Weighted Anderson clusters for a spin-(½, ½, ½, 1, 1) Heisenberg strip with five sites, one triangle and three squares per cell

Each cell n ∈ ℤ has spins aₙ, bₙ, cₙ, dₙ and fₙ of lengths ½, ½, ½, 1 and 1 (ħ = 1), and

H = Σₙ [aₙ·bₙ + aₙ·cₙ + aₙ·dₙ + bₙ·fₙ + cₙ·fₙ + dₙ·fₙ + dₙ·aₙ₊₁ + fₙ·aₙ₊₁].

Bound the ground-state energy per cell, e, by sharing each coupling among its copies in a finite cluster, equally and then optimally.

Gaps come from the printed, rounded bounds.

If the translates of K add up to H, then e is at least K's lowest level. All bounds are verified and rounded outwards. On the consecutive sites a₁, b₁, c₁, d₁, f₁, a₂ (written a₁…a₂), equal shares give

K = a₁·b₁ + a₁·c₁ + a₁·d₁ + b₁·f₁ + c₁·f₁ + d₁·f₁ + d₁·a₂ + f₁·a₂.

The sectors of K begin at −4.9255 for total spin 0 (6 multiplets), −4.524 for 1 (13), −2.679 for 2 (11), 0.159 for 3 (5) and 4 for 4 (1). The lowest is a root of 4λ⁴ + 40λ³ + 127λ² + 140λ + 34. So e ≥ −4.926.

On d₁…f₂, equal shares give

K = a₂·b₂ + a₂·c₂ + a₂·d₂ + b₂·f₂ + c₂·f₂ + (1/2) (d₁·f₁ + d₂·f₂) + d₁·a₂ + f₁·a₂.

The lowest sectors of K begin at −4.7965 for total spin ½ (30 multiplets), −4.731 for 3/2 (42), −4.201 for 5/2 (34) and −2.831 for 7/2 (18). So e ≥ −4.797.

The lowest multiplet has ⟨d₁·f₁⟩ = −2.00 and ⟨d₂·f₂⟩ = −1.29. To first order, moving part of a positive coupling to a copy with a higher mean raises the level. Optimizing and rounding gives

K = a₂·b₂ + a₂·c₂ + a₂·d₂ + b₂·f₂ + c₂·f₂ + 0.43 d₁·f₁ + 0.57 d₂·f₂ + d₁·a₂ + f₁·a₂.

The lowest sectors of K begin at −4.748 for total spin ½, −4.751 for 3/2, −4.360 for 5/2 and −2.915 for 7/2. So e ≥ −4.751. This cluster's −4.750 in the table below uses the shares before rounding.

Matrix-product states of bond dimension χ give e ≤ −3.867 (χ = 2), −4.493 (χ = 4), −4.610 (χ = 8) and −4.613 (χ = 16 to 48). For 10 of the 21 clusters tried, picked by their results, the table has the lower bound with equal shares, that level's total spin, and the bound with optimized shares. A gap is the distance to −4.613 as a fraction of |e| ≈ 4.613.

cluster | spins | states | equal shares | total spin | gap | optimized | gap | time
a₁…a₂ | 6 | 144 | −4.926 | 0 | 6.8% | −4.926 | 6.8% | 0.04 s
d₁…f₂ | 7 | 648 | −4.797 | ½ | 4.0% | −4.750 | 3.0% | 0.03 s
a₁…c₂ | 8 | 576 | −4.831 | 1 | 4.7% | −4.808 | 4.2% | 0.05 s
b₁…d₂ | 8 | 864 | −4.680 | 5/2 | 1.5% | −4.680 | 1.5% | 0.02 s
f₁…b₃ | 8 | 864 | −5.169 | 3/2 | 12% | −4.856 | 5.3% | 0.08 s
c₁…f₂ | 8 | 1296 | −4.826 | 1 | 4.6% | −4.750 | 3.0% | 0.07 s
d₁…a₃ | 8 | 1296 | −5.056 | 0 | 9.6% | −4.652 | 0.85% | 0.1 s
c₁…a₃ | 9 | 2592 | −4.910 | ½ | 6.4% | −4.650 | 0.80% | 0.2 s
b₁…a₃ | 10 | 5184 | −4.730 | 1 | 2.5% | −4.639 | 0.56% | 0.3 s
a₁…a₃ | 11 | 10368 | −4.757 | ½ | 3.1% | −4.634 | 0.46% | 0.6 s

So −4.634 ≤ e ≤ −4.613. The lower bound comes from the row a₁…a₃, by a separate certificate that is not printed. The cluster f₁…b₃, which cuts b₁·f₁, c₁·f₁, d₁·f₁, d₁·a₂ on the left and a₃·c₃, a₃·d₃, b₃·f₃ on the right, leaves an optimized gap of 0.243, which is 6.2 times the 0.039 of d₁…a₃, which cuts a₁·d₁, b₁·f₁, c₁·f₁ on the left and a₃·b₃, a₃·c₃, a₃·d₃ on the right. On c₁…a₃ optimizing gains 0.260. With the rest kept equal, reweighting cₙ·fₙ alone recovers 2% of the unrounded gain; dₙ·fₙ alone, 25%; dₙ·aₙ₊₁ alone, 43%; fₙ·aₙ₊₁ alone, 23% (separate gains need not add up).

On a₁…a₃, the rounded shares below, listed from left to right, prove e ≥ −4.637. This cluster's −4.634 in the table above uses the shares before rounding. At the optimum, some state of the lowest level gives all copies of a term one mean. The means are uncertified.

term | copies' means at equal shares | new shares | common mean at the optimum | trial state
aₙ·bₙ | −0.37, −0.38 | 0.08, 0.92 | −0.358 | −0.361
aₙ·cₙ | −0.37, −0.38 | 0.08, 0.92 | −0.358 | −0.361
aₙ·dₙ | −0.74, −0.64 | 0.1, 0.9 | −0.716 | −0.714
bₙ·fₙ | −0.77, −0.84 | 0.3, 0.7 | −0.782 | −0.781
cₙ·fₙ | −0.77, −0.84 | 0.3, 0.7 | −0.782 | −0.781
dₙ·fₙ | −1.41, −1.18 | 0.41, 0.59 | −1.379 | −1.396
dₙ·aₙ₊₁ | −0.17, −0.97 | 0.72, 0.28 | −0.293 | −0.241
fₙ·aₙ₊₁ | −0.02, 0.37 | 0.61, 0.39 | 0.036 | 0.020

With coupling J on fₙ·aₙ₊₁, the cluster d₁…f₂ has these rounded best shares. The upper bounds use χ ≤ 16.

J | equal-share bound | shares of dₙ·fₙ | e ≥ | e ≤
0.25 | −4.984 | 0.1, 0.9 | −4.821 | −4.735
0.5 | −4.894 | 0.2, 0.8 | −4.751 | −4.675
1.5 | −4.961 | 0.53, 0.47 | −4.954 | −4.669
2 | −5.294 | 0.54, 0.46 | −5.286 | −4.916